Casimir inequalities for a spin-(1, 3/2) Heisenberg strip with two sites, one pentagon and one hexagon per cell

Each cell n ∈ ℤ has spins aₙ and bₙ of lengths 1 and 3/2 (ħ = 1), and

H = Σₙ [aₙ·aₙ₊₁ + aₙ·bₙ₊₁ + bₙ·aₙ₊₂].

Bound the ground-state energy per cell, e, in exact rationals by adding angular momenta.

Bounds are rounded outwards (lower ones down, upper ones up), but a fraction's decimal after ≈ is rounded to the nearest. The gap and percentages come from the printed bounds, and the one after “at most” is rounded up.

Averaged over n, let x = ⟨aₙ·aₙ₊₁⟩ and y = ⟨aₙ·bₙ₊₁ + bₙ·aₙ₊₂⟩/2, so that e = x + 2y. A block here is two groups of spins, with one coupling inside each and one between them. The pairs in a group of total length A add up to [A(A + 1) − Σs(s + 1)]/2, and groups of lengths A ≥ B have a scalar product in [−B(A + 1), AB]. A block's lowest level, averaged over its images under the lattice's symmetries, is a linear inequality on the means, and a linear program combines these.

Single bonds give x ≥ −2 and y ≥ −5/2, so e ≥ −2 − 5 = −7.

Blocks of three spins:
- a₁·(a₂ + b₂) ≥ −1×(5/2 + 1), so x + y ≥ −7/2 (the last optimum had −9/2).
- a₃·(b₁ + b₄) ≥ −1×(3 + 1), so y ≥ −2 (was −5/2).
Then e = (x + y) + y ≥ −7/2 − 2 = −11/2 = −5.5. An optimal point is x = −3/2, y = −2.

Blocks of four spins:
- a₃·(b₁ + a₂ + b₄) ≥ −1×(4 + 1), so x + 2y ≥ −5 (was −11/2).
Then e = (x + 2y) ≥ −5. An optimal point is x = −4/3, y = −11/6. Such blocks of five or six gain nothing in x and y alone.

Bring in the uncoupled p = ⟨aₙ·bₙ + bₙ·aₙ₊₁⟩/2, q = ⟨aₙ·bₙ₊₂ + bₙ·aₙ₊₃⟩/2 and r = ⟨bₙ·bₙ₊₃⟩, which must cancel in the end:
- With b₁ + a₂ + b₄ of length 0, 1, 2, 3 or 4, 4 a₃·(b₁ + a₂ + b₄) + b₁·a₂ + b₁·b₄ + a₂·b₄ is at least −19/4, −47/4, −55/4, −59/4 or −59/4, so 4x + 8y + p + q + r ≥ −59/4.
- With a₁ + a₂ of length 0, 1 or 2, −4 b₁·(a₁ + a₂) + 3 a₁·a₂ is at least 0 − 6 = −6, −6 − 3 = −9 or −12 + 3 = −9, so 3x − 8p ≥ −9.
- With b₁ + a₂ of length ½, 3/2 or 5/2, −5 b₄·(b₁ + a₂) + 3 b₁·a₂ is at least −15/4 − 15/2 = −45/4, −45/4 − 3 = −57/4 or −75/4 + 9/2 = −57/4, so 3p − 5q − 5r ≥ −57/4.
Then e = (5/23)(4x + 8y + p + q + r) + (1/23)(3x − 8p) + (6/23)y + (1/23)(3p − 5q − 5r) ≥ −295/92 − 9/23 − 12/23 − 57/92 = −109/23 ≈ −4.7391. An optimal point is x = −17/23, y = −2, p = 39/46, q = 51/46, r = 9/4.

Bring in the uncoupled t = ⟨aₙ·aₙ₊₂⟩, which must cancel in the end:
- With b₁ + a₂ + a₄ + b₄ of length 0, 1, 2, 3, 4 or 5, 5 a₃·(b₁ + a₂ + a₄ + b₄) + b₁·a₂ + b₁·a₄ + b₁·b₄ + a₂·a₄ + a₂·b₄ + a₄·b₄ is at least −23/4, −59/4, −71/4, −79/4, −83/4 or −83/4, so 10x + 10y + 2p + 2q + r + t ≥ −83/4.
- With b₁ + a₃ of length ½, 3/2 or 5/2, −3 a₁·(b₁ + a₃) + 2 b₁·a₃ is at least −3/2 − 5 = −13/2, −9/2 − 2 = −13/2 or −15/2 + 3 = −9/2, so 2y − 3p − 3t ≥ −13/2.
- With b₁ + b₄ of length 0, 1, 2 or 3, 3 a₃·(b₁ + b₄) + b₁·b₄ is at least 0 − 15/4 = −15/4, −6 − 11/4 = −35/4, −9 − 3/4 = −39/4 or −12 + 9/4 = −39/4, so 6y + r ≥ −39/4.
Then e = (40/433)(10x + 10y + 2p + 2q + r + t) + (11/433)(3x − 8p) + (598/1299)y + (40/1299)(2y − 3p − 3t) + (40/433)(6y + r) + (16/433)(3p − 5q − 5r) ≥ −830/433 − 99/433 − 1196/1299 − 260/1299 − 390/433 − 228/433 = −6097/1299 ≈ −4.6936. An optimal point is x = −901/1299, y = −2, p = 749/866, q = 969/866, r = 9/4, t = −41/1299.

All two-group blocks of up to six among seven consecutive spins (ordered a₁, b₁, a₂, …), with 9 unknowns, stay at −6097/1299. The uncoupled p, q, r and t were picked with hindsight, by trying subsets of the means in this program's certificate.

From above, take products of blocks in which two groups at full length are coupled to their least total spin. The projection theorem gives the moments, and a bond between blocks has their product. Periods of 1, 2, 3 and 4 cells were searched.
- Single spins, repeated every three cells: point a₁, b₁, b₃ up and a₂, b₂, a₃ down. Then x = (−2×1 + 1)/3 = −1/3 and y = −3/2, so e ≤ −10/3 ≈ −3.3333.
- Pairs: nothing lower was found.
- Up to five spins, repeated every three cells: couple a₁ + a₃ + b₃ (spin 7/2) with a₂ to total spin 5/2, pointing up, so that, for example, ⟨a₁·a₂⟩ = −9/7, ⟨a₂·b₃⟩ = −27/14, ⟨aᶻ₁⟩ = 45/49, ⟨bᶻ₃⟩ = 135/98 and ⟨aᶻ₂⟩ = −5/7; point b₁, b₂ down. Then x = (−2×9/7 + 2025/2401)/3 = −1383/2401 and y = (−4×135/98 − 27/14 − 675/686)/6 = −963/686, so e ≤ −8124/2401 ≈ −3.3836.

Numerically, weighted clusters of 7 spins certify e ≥ −4.873 (0.2 s for the best cluster tried), and a matrix-product state of bond dimension 32 certifies e ≤ −4.275 (2 s). The gap between the rational bounds −6097/1299 and −8124/2401 is 1.31, about 31% of |e| ≈ 4.275. By the numerical bounds, the rational lower bound's own error is at most 32% of that gap.

The matrix-product state has x = −0.556, y = −1.860, p = 0.641, q = 0.684, r = 1.992 and t = −0.328 (uncertified). Its excess over −6097/1299, which includes its own error, is the sum of each inequality's slack times its multiplier:

inequality | slack | multiplier | product
10x + 10y + 2p + 2q + r + t ≥ −83/4 | 0.904 | 40/433 | 0.084
3x − 8p ≥ −9 | 2.204 | 11/433 | 0.056
y ≥ −2 | 0.140 | 598/1299 | 0.064
2y − 3p − 3t ≥ −13/2 | 1.841 | 40/1299 | 0.057
6y + r ≥ −39/4 | 0.582 | 40/433 | 0.054
3p − 5q − 5r ≥ −57/4 | 2.793 | 16/433 | 0.103

These products, from the rounded means, add up to 0.418.

With coupling J on the y bonds, e = x + 2Jy. Keep to coupled pairs. Other blocks then matter too:
- a₂·(a₁ + a₃) ≥ −1×(2 + 1), so x ≥ −3/2.
- a₂·(a₁ + a₃ + b₃) ≥ −1×(7/2 + 1), so 2x + y ≥ −9/2.
- a₃·(b₁ + a₂ + a₄ + b₄) ≥ −1×(5 + 1), so x + y ≥ −3.

J | optimal x, y | e ≥
0 to 1/2 | −3/2, −3/2 | −3/2 − 3J
1/2 to 4 | −1, −2 | −1 − 4J